Weighted cluster bounds for the t–J model on a chain with four-rings, hexagons and five sites per cell at n = 4/5

Spin-½ electrons move on an infinite one-dimensional lattice with sites A, B, C, D and E in each cell, and the operators c are projected so that no site is doubly occupied. Each cell's bonds, with the far end's cell offset in brackets, are of three types:
  α: A–B, C–E, C–B(1), E–A(1)
  β: A–C
  γ: A–D, D–C(1)
Coordination numbers are 4 for A and C, and 2 for B, D and E.

  H = Σ_bonds [−t T_ij + J(S_i·S_j − (1/4) n_i n_j)],

with T_ij = Σ_σ (c†_iσ c_jσ + h.c.), n_i = n_i↑ + n_i↓ and S_i the spin at i. Here t = 1 and J = 0.4. There are n = 4/5 electrons per site, or 4 per cell, and e is the ground-state energy per site. How well do clusters of 2 to 10 sites bound e from below?

Bounds are rounded outwards (lower ones down, upper ones up), and levels are rounded down unless marked “about”; a tiny safety margin can shift even round values. Unless stated otherwise, gaps and percentages come from the printed numbers.

Single bonds. Sharing each site's terms equally among its bonds writes H − μ Σ n_i, with μ = 1.7, as a sum of two-site operators h.
  α, 4 per cell (1 = A, 2 = B): h = −T_12 + 0.4 S_1·S_2 − 0.1 n_1 n_2 − 0.425 n_1 − 0.85 n_2. With N = 0 to 2 electrons the lowest levels are 0, −1.6599 and −1.675.
  β, 1 per cell (1 = A, 2 = C): h = −T_12 + 0.4 S_1·S_2 − 0.1 n_1 n_2 − 0.425(n_1 + n_2). The levels are 0, −1.425 and −1.25.
  γ, 2 per cell (1 = A, 2 = D): the same h as α.
A cell has ⟨Σ n_i⟩ = 4, so e ≥ [4 × (−1.675) − 1.425 + 2 × (−1.675) + 1.7 × 4]/5 = −0.9350.

Upper bounds come from trial states. Uncorrelated sites, filled at random, have energy −0.0896. A Fermi sea with one fixed spin direction on each site in a tripled cell (a net spin of 0.27 per site, densities that differ by up to 0.50 on equivalent sites) gives e ≤ −0.4946. Matrix-product states of bond dimension 16, 40 and 100 give e ≤ −0.6187, −0.6250 and −0.6260, the last with Sᶻ = 1/2 per cell. A gap is the distance from a lower bound to −0.6260, relative to the energy −0.0896 + 0.6260 = 0.5364 gained over the uncorrelated sites.

Anderson's clusters. Averaging a ground state over the lattice's symmetries keeps its energy and gives equivalent terms equal means. The equivalent sites are A ~ C and B ~ E. So if a cluster operator h has the same total coefficient, for each type of term, as one cell of H − μ Σ n_i, then 5e − 4μ = ⟨h⟩, which is at least the lowest level λ of h over all sectors of particle number and Sᶻ. Each bound has its own best μ, and a cluster's means refer to a mixture of the lowest states of h with the right density. Several clusters (I, II, …) may share h, and then their λ add. In equal sharing, each of them counts once for every symmetric copy that it has per cell. The table gives the lower bound on e when each total is shared equally, and when the shares are optimized. Sites are named by position, so B1 is site B of cell 1.
row | sites | shape | bonds | largest sector | equal weights | optimized | gap | seconds
(a) | A0 C0 D0; C0 E0 B1 | path; path | 1β 1γ; 2α | 6 | −0.9012 | −0.8608 | 44% | <0.1
(b) | A0 B0 D0; A0 C0 D0 | path; path | 1α 1γ; 1β 1γ | 6 | −0.8924 | −0.8683 | 45% | <0.1
(c) | A0 C0 D0 E0 | path | 1α 1β 1γ | 12 | −0.8716 | −0.8642 | 44% | <0.1
(d) | A0 B0 C0 D0 | star | 1α 1β 1γ | 12 | −0.8868 | −0.8115 | 35% | <0.1
(e) | A0 C0 D0 E0 B1 | tree | 2α 1β 1γ | 30 | −0.8557 | −0.8074 | 34% | <0.1
(f) | D0 A1 C1 E1 B2 | star | 2α 1β 1γ | 30 | −0.8312 | −0.7549 | 24% | <0.1
(g) | A0 C0 D0 E0 A1 B1 | 4-ring, two dangling sites | 4α 1β 1γ | 90 | −0.7707 | −0.7455 | 22% | <0.1
(h) | C0 E0 A1 B1 C1 D1 | 4-ring, two dangling sites | 4α 1β 1γ | 90 | −0.7654 | −0.7032 | 14% | 0.1
(i) | A0 C0 D0 E0 A1 B1 C1 | 4-ring, two 6-rings | 4α 2β 2γ | 210 | −0.7143 | −0.7137 | 16% | 0.1
(j) | A0 D0 A1 C1 E1 A2 B2 | 4-ring, three dangling sites | 4α 1β 2γ | 210 | −0.7403 | −0.6823 | 10% | 0.3
(k) | A0 C0 D0 E0 A1 B1 C1 D1 | 4-ring, two 6-rings, one dangling site | 4α 2β 3γ | 560 | −0.7036 | −0.6806 | 10% | 0.8
(l) | D0 A1 C1 E1 A2 B2 C2 D2 | 4-ring, four dangling sites | 4α 2β 2γ | 560 | −0.7349 | −0.6853 | 11% | 0.3
(m) | A0 C0 D0 E0 A1 B1 C1 E1 B2 | 4-ring, two 6-rings, two dangling sites | 6α 2β 2γ | 1680 | −0.7132 | −0.6811 | 10% | 2
(n) | D0 A1 C1 D1 E1 A2 B2 C2 D2 | 4-ring, two 6-rings, two dangling sites | 4α 2β 4γ | 1680 | −0.6939 | −0.6717 | 8.5% | 1
(o) | A0 C0 D0 E0 A1 B1 C1 E1 A2 B2 | two 4-rings, two 6-rings | 8α 2β 2γ | 4200 | −0.7020 | −0.6695 | 8.1% | 4
(p) | C0 D0 E0 A1 B1 C1 D1 E1 A2 B2 | two 4-rings, two dangling sites | 8α 1β 2γ | 4200 | −0.7206 | −0.6756 | 9.2% | 3
With equal weights (l), (m), (o) and (p) each lose to some smaller cluster. Optimized, (j) with 7 sites beats every equal-weight row. At equal size, optimized (j) beats (i) despite having fewer bonds.

Number the sites as listed, from 1. Row (a) has bonds β 12, γ 13 in I and α 12 13 in II. Its optimized weights, at μ = 2.16, round to
  h on I = −T_12 − 2 T_13 + 0.4 S_1·S_2 + 0.8 S_1·S_3 − 0.1 n_1 n_2 − 0.2 n_1 n_3 − 1.53 n_1 − 0.86 n_2 − 2.16 n_3.
  h on II = −4(T_12 + T_13)/2 + 1.6(S_1·S_2 + S_1·S_3)/2 − 0.4(n_1 n_2 + n_1 n_3)/2 − 1.93 n_1 − 4.32(n_2 + n_3)/2.
With 0, 1, 2, … electrons the lowest levels are about 0.00, −4.01, −5.495, −5.496 on I; 0.00, −4.88, −7.448, −7.450 on II. The proved minima give e ≥ [−5.4965 − 7.4501 + 2.16 × 4]/5 ≥ −0.8614. A separate certificate, not shown, has less rounded coefficients, and its own minima over all particle numbers give −0.8608.

Row (g) has bonds α 24 26 45 56, β 12, γ 13. Its optimized weights, at μ = 1.38, round to
  h = −2.38(T_24 + T_26)/2 − 1.62(T_45 + T_56)/2 − T_12 − 2 T_13 + 1.48(S_2·S_4 + S_2·S_6)/2 + 0.12(S_4·S_5 + S_5·S_6)/2 + 0.4 S_1·S_2 + 0.8 S_1·S_3 − 0.73(n_2 n_4 + n_2 n_6)/2 + 0.33(n_4 n_5 + n_5 n_6)/2 − 0.1 n_1 n_2 − 0.2 n_1 n_3 − 1.31 n_1 − 0.44 n_2 − 1.01 n_5 − 2.76(n_4 + n_6)/2 − 1.38 n_3.
The levels are about 0.00, −3.67, −6.68, −8.75, −9.245, −9.248, −9.02. The proved minimum gives e ≥ [−9.2481 + 1.38 × 4]/5 ≥ −0.7457. A separate certificate with less rounded coefficients gives −0.7455.

Row (h) has bonds α 12 14 23 34, β 35, γ 36. Its optimized weights, at μ = 1.46, round to
  h = −1.41(T_12 + T_14)/2 − 2.59(T_23 + T_34)/2 − T_35 − 2 T_36 + 0.26(S_1·S_2 + S_1·S_4)/2 + 1.34(S_2·S_3 + S_3·S_4)/2 + 0.4 S_3·S_5 + 0.8 S_3·S_6 + 0.53(n_1 n_2 + n_1 n_4)/2 − 0.93(n_2 n_3 + n_3 n_4)/2 − 0.1 n_3 n_5 − 0.2 n_3 n_6 − 1.01 n_1 − 1.59 n_3 − 0.32 n_5 − 2.92(n_2 + n_4)/2 − 1.46 n_6.
The levels are about 0.00, −4.43, −7.21, −8.59, −9.353, −9.357, −9.08. The proved minimum gives e ≥ [−9.3568 + 1.46 × 4]/5 ≥ −0.7034. A separate certificate with less rounded coefficients gives −0.7032.

Row (n) has bonds α 35 37 56 67, β 23 68, γ 13 24 48 69. In its certificate, at μ = 1.38, h is the sum over rows of the coefficient times the average of the operators.
operators | equal share | mean at equal shares (uncertified) | optimized coefficient, rounded
T_ij on γ bonds, total −2:
  T_13, T_69 | 1/2 | 0.37 | −1.03
  T_24, T_48 | 1/2 | 0.22 | −0.97
S_i·S_j on γ bonds, total 0.8:
  S_1·S_3, S_6·S_9 | 1/2 | −0.17 | 0.5
  S_2·S_4, S_4·S_8 | 1/2 | −0.40 | 0.3
n_i n_j on γ bonds, total −0.2:
  n_1 n_3, n_6 n_9 | 1/2 | 0.54 | 0.27
  n_2 n_4, n_4 n_8 | 1/2 | 0.77 | −0.47
n_i on A and C, total −2.76:
  n_2, n_8 | 1/2 | 0.87 | −0.48
  n_3, n_6 | 1/2 | 0.63 | −2.28
n_i on D, total −1.38:
  n_1, n_9 | 2/3 | 0.90 | −1.03
  n_4 | 1/3 | 0.89 | −0.35
The terms that leave no choice add −4(T_35 + T_37 + T_56 + T_67)/4 − (T_23 + T_68)/2 + 1.6(S_3·S_5 + S_3·S_7 + S_5·S_6 + S_6·S_7)/4 − 0.4(n_3 n_5 + n_3 n_7 + n_5 n_6 + n_6 n_7)/4 + 0.4(S_2·S_3 + S_6·S_8)/2 − 0.1(n_2 n_3 + n_6 n_8)/2 − 2.76(n_5 + n_7)/2.
The levels are about 0.00, −3.35, −5.79, −6.76, −7.70, −8.29, −8.71, −8.879, −8.878, −8.68. The proved minimum gives e ≥ [−8.8790 + 1.38 × 4]/5 = −0.6718. A separate certificate with less rounded coefficients gives −0.6717. Equal weights let ⟨n_2⟩ exceed ⟨n_3⟩ by 0.24, and the optimum brings both to about 0.73.

Reweighting (n) gains 0.0222, or 33% of its gap at equal weights. By the unrounded bounds of separate runs, reweighting only n_i gives 97% of that gain, only S_i·S_j gives 40%, only n_i n_j gives 19% and only T_ij gives 8%. Reweighting all but n_i gives 47%, all but S_i·S_j gives 97%, all but n_i n_j gives over 99% and all but T_ij gives over 99%.

The gap 0.0457 of (n) splits among the terms of H by the difference of their uncertified means:
term | coefficient per site | mean in the bound | in the best trial state | part of the gap
T_ij on α bonds | −0.8 | 0.3063 | 0.3077 | −0.0011
T_ij on β bonds | −0.2 | 0.3889 | 0.4698 | −0.0162
T_ij on γ bonds | −0.4 | 0.4375 | 0.3029 | 0.0538
S_i·S_j on α bonds | 0.32 | −0.1276 | −0.1434 | −0.0051
n_i n_j on α bonds | −0.08 | 0.6117 | 0.5881 | 0.0019
S_i·S_j on β bonds | 0.08 | −0.0875 | −0.0810 | 0.0005
n_i n_j on β bonds | −0.02 | 0.4988 | 0.4611 | 0.0008
S_i·S_j on γ bonds | 0.16 | −0.2853 | −0.1997 | 0.0137
n_i n_j on γ bonds | −0.04 | 0.5359 | 0.6045 | −0.0027
These approximate parts add up to 0.0456.

Result: −0.6695 ≤ e ≤ −0.6260, a gap of 8.1%. The lower bound comes from row (o), by a separate certificate that is not shown. The best mean-field energy found, −0.4946, is too high by 0.1314 to 0.1749.